Stability against breakup of α α p̄ μ⁻ μ⁻

Five point charges move in continuous three-dimensional space, with H = Σ pᵢ²/2mᵢ + Σᵢ<ⱼ qᵢqⱼ/rᵢⱼ and ħ = 1. Particles 1 to 5 are α, α, p̄, μ⁻, μ⁻, with charges +2, +2, −1, −1, −1 and masses 35.28, 35.28, 8.88, 1, 1 in muon masses, so that energies are in muonic hartree. Only Coulomb forces act, and nothing decays. E is the bottom of the spectrum, at zero total momentum, with identical particles symmetric in space. Labels such as 13 name groups of particles. Is there a bound state, and by how much?

All bounds are rounded outwards (lower ones down, upper ones up), with T and the required −V rounded up. Percentages come from the printed numbers and, except the first trial function's, are rounded down.

By the HVZ theorem the continuum starts at the lowest breakup into two fragments. A trial energy proves binding only against lower bounds on those. A fragment with no attraction counts as 0, and a pair with attraction −g/r and ν = 1/mᵢ + 1/mⱼ has −g²/(2ν). Triples are bounded below by a verified local energy (Barta) or by their pairs, and quadruples by a splitting into triples. Upper bounds come from Gaussians or from their own breakups. Rounded outwards:
13 (α p̄), 23: g = 2, ν = 1/35.28 + 1/8.88, energy [−14.1887, −14.1886]
14 (α μ⁻), 15, 24, 25: g = 2, ν = 1/35.28 + 1, energy [−1.9449, −1.9448]
123 (α α p̄): [−14.2092, −14.1886], not shown to be below its pair 13
124 (α α μ⁻), 125: [−1.9476, −1.9448], not shown to be below its pair 14
134 (α p̄ μ⁻), 135, 234, 235: [−14.7128, −14.6860], at least 3.5% below its pair 13
145 (α μ⁻ μ⁻), 245: [−2.8317, −2.8197], at least 44% below its pair 14
1234 (α α p̄ μ⁻), 1235: [−16.7375, −16.1335]
1245 (α α μ⁻ μ⁻): [−4.1815, −3.8897]
1345 (α p̄ μ⁻ μ⁻), 2345: [−14.7796, −14.7127]

The breakups, up to symmetry, are:
fragments | their charges | energy
145 + 23 | 0, +1 | [−17.0204, −17.0083]
134 + 25 | 0, +1 | [−16.6577, −16.6308]
1234 + 5 | +2, −1 | [−16.7375, −16.1335]
1345 + 2 | −1, +2 | [−14.7796, −14.7127]
123 + 45 | +3, −2 | [−14.2092, −14.1886]
1245 + 3 | +2, −1 | [−4.1815, −3.8897]
124 + 35 | +3, −2 | [−1.9476, −1.9448]
345 + 12 | −3, +4 | 0
The lowest is 145 + 23.

A first trial function is exp(−Σ aᵢⱼrᵢⱼ²), with a₁₃ = a₂₃ = 7.0, a₁₄ = a₁₅ = a₂₄ = a₂₅ = 0.64 and the rest zero. Its kinetic energy is (3/2)Σaν ≈ (3/2)(2 × 7.0 × 0.1410 + 4 × 0.64 × 1.028) ≈ 6.91. Each ⟨1/r⟩ is √(8/(πΩ)), where Ω is the pair's resistance in a network of conductances aᵢⱼ: Ω₁₂ = 0.2415, Ω₁₃ = Ω₂₃ = 0.1318, Ω₁₄ = Ω₁₅ = Ω₂₄ = Ω₂₅ = 0.8416, Ω₃₄ = Ω₃₅ = 0.8527, Ω₄₅ = 1.563. The potential energy is 4 × 3.247 − 4 × 4.396 − 8 × 1.739 + 2 × 1.728 + 1.276 ≈ −13.78. The total, about −6.87, is 60% short of −17.0204.

Sums of such Gaussians, symmetrized and with every aᵢⱼ locally optimized as a random search adds terms, under a growing cap on their widths, give in ball arithmetic the upper bounds U. Margins are relative, and rounded down.
Gaussians | U | margin below −17.0204 | below −17.0083 (no proof) | seconds
1 | −14.52 | −14.7% | −14.7% | 0.08
4 | −16.78 | −1.42% | −1.35% | 0.4
12 | −16.97 | −0.297% | −0.226% | 1.2
35 | −17.0055 | −0.0876% | −0.0165% | 2.7
100 | −17.0366 | 0.0951% | 0.166% | 7.3
300 | −17.0398 | 0.113% | 0.185% | 38

U first passes −17.0204 with 100 Gaussians. The system is bound, by at least 0.0194. A separate splitting of H into triples gives E ≥ −20.299, so the binding energy is at most 3.30.

In the last trial state (⟨1/r⟩ is rounded so as to raise the energy, and ⟨r⟩ is uncertified):
pairs | qᵢqⱼ | ⟨1/r⟩ | ⟨r⟩ | ⟨r⟩ of the pair alone
12 | +4 | 0.54521 | 2.02 | –
13, 23 | −2 | 7.3646 | 1.07 | 0.106
14, 15, 24, 25 | −2 | 1.1214 | 1.51 | 0.771
34, 35 | +1 | 0.63370 | 2.04 | –
45 | +1 | 0.90248 | 1.48 | –
Its potential energy is thus V ≤ −34.078, and its kinetic energy is found to be T ≤ 52.009/m₁ + 52.009/m₂ + 100.62/m₃ + 1.3809/m₄ + 1.3809/m₅. For other masses the same state, best dilated, gives E ≤ −V²/(4T). That proves binding if it's below each breakup whose fragments don't have opposite charges, since a 1/r tail binds any that do. For a fragment of three or more, lighter particles keep the lower bound, and ones f times as heavy at worst multiply it by f. For example:
change | T | E ≤ | those breakups ≥ | verdict
m₁ × 0.97 | 17.087 | −16.991 | −17.021 (145 + 23) | undecided
m₁ × 1.03 | 16.999 | −17.079 | −17.106 (145 + 23) | undecided
m₃ × 0.97 | 17.392 | −16.693 | −16.679 (13 + 245) | bound
m₃ × 1.03 | 16.712 | −17.372 | −17.359 (13 + 245) | bound
m₄ × 0.97 | 17.084 | −16.994 | −17.021 (13 + 245) | undecided
m₄ × 1.03 | 17.002 | −17.076 | −17.106 (13 + 245) | undecided
m₁ and m₂ × 0.97 | 17.133 | −16.945 | −16.933 (13 + 245) | bound
m₁ and m₂ × 1.03 | 16.956 | −17.122 | −17.189 (13 + 245) | undecided
m₄ and m₅ × 0.97 | 17.127 | −16.951 | −17.021 (13 + 245) | undecided
m₄ and m₅ × 1.03 | 16.961 | −17.117 | −17.156 (134 + 25) | undecided
At the original masses it's enough that −V ≥ 34.063 > √(4 × 17.042 × 17.0204). The repulsions add up to at most 4.351 and can only raise thresholds, so they could all be 0.34% stronger.